A quantum dot of 20 unit cubes in three layers

Layer 1:
· A B ·
C D E ·
F G H ·

Layer 2:
· I · ·
· J K L
M N O P

Layer 3:
· · · ·
· Q R ·
· S T ·

Layers are stacked along z, with x to the right and y up the page. Bound the lowest eigenvalue λ of the continuum −∇² in the union of A to T, with ψ = 0 on its surface. How much does λ rise when one cube is removed?

Bounds, including those on each rise, are rounded outwards (lower ones down, upper ones up). Gaps and rises come from the printed bounds.

Enlarging the dot lowers λ, so the enclosing 4×3×3 box gives λ ≥ π²(1/16 + 1/9 + 1/9) ≥ 2.810. The ball of the same volume 20, with a radius just under 1.6839, lies lower too (Faber–Krahn), so λ ≥ π²/1.6839² ≥ 3.480. Along a wall-to-wall chord of length ℓ, the kinetic energy is at least π²/ℓ² per unit probability. Summed over the axis-parallel chords through a point, 1/ℓ² is 1/16 + 1/9 + 1/9 = 41/144 in N; 1/9 + 1/9 + 1/9 = 1/3 in D, E, G, H and J; 1/16 + 1/9 + 1/4 = 61/144 in O; 1/9 + 1/9 + 1/4 = 17/36 in K; 1/9 + 1/4 + 1/4 = 11/18 in A, F, Q, R, S and T; 1/16 + 1/4 + 1 = 21/16 in M and P; and no less in B, C, I and L. So λ ≥ 41π²/144 ≥ 2.810.

A plane section, which costs at least its own lowest level (certified separately), can replace two of the chords. Each cube then pays for its section and for the chord normal to it.

normal | sections and their lower bounds | a cheapest cube | λ ≥
x | ADGIJNQS 2.72; BEHKORT 3.47; CFM 9.58; LP 12.33 | N: 2.72 + π²/16 | 3.33
y | FGHMNOPST 2.57; CDEJKLQR 3.20; ABI 9.58 | G: 2.57 + π²/9 | 3.66
z | ABCDEFGH 2.72; IJKLMNOP 3.40; QRST 4.93 | D: 2.72 + π²/9 | 3.81

The inscribed 2×2×3 box DEGHJKNOQRST gives λ ≤ 11π²/18 ≤ 6.032. A better trial state mixes the normalized ground states of four boxes, each extended by zero: u₁ on DEGHJKNOQRST (2×2×3, level 6.032), u₂ on ADGIJN (1×3×2, level 13.44), u₃ on FGHMNO (3×1×2, level 13.44) and u₄ on JKLNOP (3×2×1, level 13.44). Where they overlap, (∫uᵢuⱼ, ∫∇uᵢ·∇uⱼ) is (0.394, 1.84) for u₁u₂ and u₁u₃; (0.580, 2.71) for u₁u₄; (0.256, 1.20) for u₂u₃; (0.174, 0.812) for u₂u₄; (0.219, 1.11) for u₃u₄. These are rounded to the safe side, and ψ = 20u₁ + u₂ + u₃ + 2u₄ has ∫ψ² ≥ 486.004 and ∫|∇ψ|² ≤ 2867.528, so λ ≤ 5.901.

Hersch's method gives each shared face its own number p, and adds p∫ψ² over that face to the energy on one side and −p∫ψ² on the other, which changes nothing in total. Each cube then separates into intervals with these Robin coefficients at their ends (∞ at walls), and λ is at least the lowest cube's level. The table gives each interval's two coefficients and its ground state, with rounded constants and coordinates measured within the cube, and adds up the exact levels, each rounded down.

cube | x ends: ground state | y | z | level ≥
A | (∞, 1.1): sin(2.06x) | (−1.6, ∞): sinh(1.43(1−y)) | (∞, 0.3): sin(1.74z) | 4.24 − 2.04 + 3.03 = 5.23
B | (−1.1, ∞): sinh(0.553(1−x)) | (−2.2, ∞): sinh(2.14(1−y)) | (∞, ∞): sin(πz) | −0.31 − 4.58 + 9.86 = 4.97
C | (∞, −2.5): sinh(2.46x) | (−0.5, ∞): sin(1.17(1−y)) | (∞, ∞): sin(πz) | −6.08 + 1.35 + 9.86 = 5.13
D | (2.5, 0.2): sin(1.26x + 0.47) | (0.1, 1.6): cos(1.07y − 0.093) | (∞, −0.1): sin(1.50z) | 1.58 + 1.15 + 2.26 = 4.99
E | (−0.2, ∞): sin(1.43(1−x)) | (0.1, 2.2): sin(1.17(1−y) + 0.49) | (∞, −0.4): sin(1.26z) | 2.05 + 1.36 + 1.59 = 5.00
F | (∞, −1.4): sinh(1.14x) | (∞, 0.5): sin(1.84y) | (∞, 0.3): sin(1.74z) | −1.31 + 3.37 + 3.03 = 5.09
G | (1.4, 0): cos(0.967(1−x)) | (∞, −0.1): sin(1.50y) | (∞, −0.3): sin(1.35z) | 0.93 + 2.26 + 1.82 = 5.01
H | (0, ∞): cos(πx/2) | (∞, −0.1): sin(1.50y) | (∞, −0.9): sin(0.542z) | 2.46 + 2.26 + 0.29 = 5.01
I | (∞, ∞): sin(πx) | (−2.6, ∞): sinh(2.57(1−y)) | (−0.3, ∞): sin(1.35(1−z)) | 9.86 − 6.61 + 1.82 = 5.07
J | (∞, 0.3): sin(1.74x) | (−0.1, 2.6): sin(1.08(1−y) + 0.39) | (0.1, 0.9): cos(0.898z − 0.11) | 3.03 + 1.17 + 0.80 = 5.00
K | (−0.3, 2.7): sin(0.927(1−x) + 0.33) | (0.2, ∞): sin(1.69(1−y)) | (0.4, 1.1): cos(1.12z − 0.34) | 0.85 + 2.85 + 1.25 = 4.95
L | (−2.7, ∞): sinh(2.67(1−x)) | (0, ∞): cos(πy/2) | (∞, ∞): sin(πz) | −7.16 + 2.46 + 9.86 = 5.16
M | (∞, −2.6): sinh(2.57x) | (∞, ∞): sin(πy) | (−0.3, ∞): sin(1.35(1−z)) | −6.61 + 9.86 + 1.82 = 5.07
N | (2.6, 0): cos(1.15(1−x)) | (∞, 0.1): sin(1.63y) | (0.3, 0.9): cos(1.01z − 0.29) | 1.33 + 2.66 + 1.02 = 5.01
O | (0, 2.7): cos(1.16x) | (∞, −0.2): sin(1.43y) | (0.9, 0.9): cos(1.25z − 0.62) | 1.35 + 2.05 + 1.55 = 4.95
P | (−2.7, ∞): sinh(2.67(1−x)) | (∞, 0): sin(πy/2) | (∞, ∞): sin(πz) | −7.16 + 2.46 + 9.86 = 5.16
Q | (∞, −0.1): sin(1.50x) | (0, ∞): cos(πy/2) | (−0.9, ∞): sin(0.542(1−z)) | 2.26 + 2.46 + 0.29 = 5.01
R | (0.1, ∞): sin(1.63(1−x)) | (0.1, ∞): sin(1.63(1−y)) | (−1.1, ∞): sinh(0.553(1−z)) | 2.66 + 2.66 − 0.31 = 5.01
S | (∞, −0.1): sin(1.50x) | (∞, 0): sin(πy/2) | (−0.9, ∞): sin(0.542(1−z)) | 2.26 + 2.46 + 0.29 = 5.01
T | (0.1, ∞): sin(1.63(1−x)) | (∞, −0.1): sin(1.50y) | (−0.9, ∞): sin(0.542(1−z)) | 2.66 + 2.26 + 0.29 = 5.21

Hence λ ≥ 4.95, set by K and O, which beats the planes' 3.81. Subdividing tightens this. Each row below uses the optimal p on its grid for the lower bound, and Rayleigh–Ritz with piecewise triquadratic functions for the upper one. Graded parts grow as 1:3:5 from both ends.

parts per side | numbers p | functions | lower | upper | gap/upper | time
1 | 33 | 71 | 5.01 | 5.46 | 8.2% | 10 ms
2 equal | 372 | 887 | 5.12 | 5.38 | 4.8% | 70 ms
4 equal | 3408 | 8591 | 5.22 | 5.35 | 2.4% | 1.0 s
4 graded | 3408 | 8591 | 5.257 | 5.338 | 1.5% | 1.3 s
6 graded | 11988 | 30791 | 5.291 | 5.333 | 0.79% | 17 s

Removing a cube can only raise λ. The same method encloses the new level, here for seven of the cubes, favouring the well-occupied ones, beside the (uncertified) probability that each held before. Rises are measured from [5.291, 5.333].

removed | probability | lower | upper | rise
G | 6.1% | 6.23 | 6.37 | 16% to 21%
H | 4.5% | 6.18 | 6.34 | 15% to 20%
J | 15% | 8.30 | 8.60 | 55% to 63%
K | 16% | 8.01 | 8.27 | 50% to 57%
N | 14% | 7.77 | 8.10 | 45% to 54%
O | 14% | 7.56 | 7.85 | 41% to 49%
T | 3.4% | 5.87 | 6.00 | 10% to 14%